Entropy of the two-species Widom–Rowlinson gas on the square lattice

The infinite square lattice has a site at each integer (x,y). Bonds join sites that differ by (1,0) or (0,1). Each site is empty (0, with n = 0) or holds a particle a or b (n = 1). cᵢⱼ is 1 for two particles of different species and otherwise 0. The Boltzmann weight has a factor (1 − cᵢⱼ) for each bond. Bound κ = lim Z^(1/N), where Z sums these weights on a rectangle of N sites with free boundaries. The entropy per site is ln κ.

Bounds are rounded outwards (lower ones down, upper ones up), and the gaps between them come from the printed numbers.

Let λₙ and μₙ be the growth factors of Z per row on an open strip and on a cylinder, with rows of n sites. Building Z column by column instead uses a matrix S that is symmetric, because the weights are mirror symmetric. Rayleigh's principle for S, with half of a strip as trial vector, gives κ^(n−m) ≥ λₙ/λₘ for odd m < n, and tr Sⁿ gives κⁿ ≤ μₙ for even n (Calkin–Wilf).

Each growth factor is the top eigenvalue of a transfer matrix T. Rows equivalent under spatial symmetry or exchanging a with b form one class. Entry (i, j) sums the weights of all rows of class j that can follow one of class i. Rows that are forbidden, or that nothing can follow, are left out.

Strip of 1, on 0, a: T = [1 2; 1 1], so λ₁ = 1 + √2 ≈ 2.4142.
Strip of 2, on 00, 0a, aa: T = [1 4 2; 1 3 1; 1 2 1] has the characteristic factor x³ − 5x² − x + 1, so λ₂ ≈ 5.1563. Closing it changes nothing, so μ₂ = λ₂.
Strip of 3, on 000, 00a, 0a0, 0aa, a0a, a0b, aaa: T = [1 4 2 4 2 2 2; 1 3 2 3 1 1 1; 1 4 1 2 2 2 1; 1 3 1 2 1 1 1; 1 2 2 2 1 0 1; 1 2 2 2 0 1 0; 1 2 1 2 1 0 1] maps (54, 40, 42, 33, 31, 28, 27) to (602, 443, 467, 368, 342, 312, 300), so 342/31 ≤ λ₃ ≤ 368/33. Numerically, λ₃ ≈ 11.110.
Cylinder of 3, on 000, 00a, 0aa, aaa: T = [1 6 6 2; 1 5 4 1; 1 4 3 1; 1 3 3 1] has the characteristic factor x⁴ − 10x³ − 4x² + 4x + 1, so μ₃ ≈ 10.348.
Strip of 4, on 0000, 000a, 00a0, 00aa, 0a0a, 0a0b, 0aa0, 0aaa, a00a, a00b, a0aa, a0bb, aaaa: T = [1 4 4 4 4 4 2 4 2 2 4 4 2; 1 3 4 3 3 3 2 3 1 1 2 2 1; 1 4 3 3 3 3 1 2 2 2 3 3 1; 1 3 3 3 2 2 1 2 1 1 2 2 1; 1 3 3 2 3 2 1 2 1 1 2 1 1; 1 3 3 2 2 3 1 1 1 1 1 2 0; 1 4 2 2 2 2 1 2 2 2 2 2 1; 1 3 2 2 2 1 1 2 1 1 2 1 1; 1 2 4 2 2 2 2 2 1 0 2 0 1; 1 2 4 2 2 2 2 2 0 1 0 2 0; 1 2 3 2 2 1 1 2 1 0 2 0 1; 1 2 3 2 1 2 1 1 0 1 0 2 0; 1 2 2 2 2 0 1 2 1 0 2 0 1] maps (54, 40, 42, 33, 32, 30, 34, 28, 30, 29, 26, 23, 23) to (1302, 959, 1003, 793, 769, 713, 817, 665, 721, 691, 615, 555, 543), so 543/23 ≤ λ₄ ≤ 555/23. Numerically, λ₄ ≈ 23.925.
Cylinder of 4, on 0000, 000a, 00aa, 0a0a, 0a0b, 0aaa, aaaa: T = [1 8 8 4 4 8 2; 1 7 6 3 3 5 1; 1 6 5 2 2 4 1; 1 6 4 3 2 4 1; 1 6 4 2 3 2 0; 1 5 4 2 1 4 1; 1 4 4 2 0 4 1] maps (13, 10, 8, 8, 7, 7, 6) to (285, 217, 177, 177, 156, 152, 135), so 217/10 ≤ μ₄ ≤ 135/6. Numerically, μ₄ ≈ 21.929.

Each eigenvalue lies between a Rayleigh quotient and the largest ratio (Tv)ᵢ/vᵢ of a positive vector (Collatz–Wielandt), and what follows uses those enclosures unrounded, or the exact values. The table takes the best m, and gives the least gap so far in ln κ over the entropy, Δ ≈ 0.767 per site.
n | m | κ ≥ | κ ≤ | gap/Δ | time
2 | 1 | 2.1358 | 2.2708 | 8.0% | <0.01 s
3 | 1 | 2.1452 | – | 7.4% | <0.01 s
4 | 3 | 2.1534 | 2.1640 | 0.64% | <0.01 s
5 | 3 | 2.1534 | – | 0.64% | <0.01 s
6 | 5 | 2.1535 | 2.1553 | 0.11% | <0.01 s
7 | 5 | 2.1535 | – | 0.11% | <0.01 s
8 | 7 | 2.15350 | 2.15388 | 0.023% | 0.07 s
9 | 7 | 2.15350 | – | 0.023% | 0.06 s
10 | 9 | 2.153506 | 2.153594 | 0.0053% | 0.7 s
11 | 9 | 2.153506 | – | 0.0053% | 0.6 s
12 | 11 | 2.153506 | 2.153529 | 0.0014% | 8 s

Parity matters here: λ₃/λ₂ = 2.1547 exceeds κ.

Altogether 0.767097 ≤ ln κ ≤ 0.767108. With activities exp(∓0.01) for state 0, μ₁₂ gives κ ≤ 2.141263 and κ ≤ 2.165904. By convexity, with κ ≥ 2.153506, its share ρ of the sites obeys 0.5701 ≤ ρ ≤ 0.5741.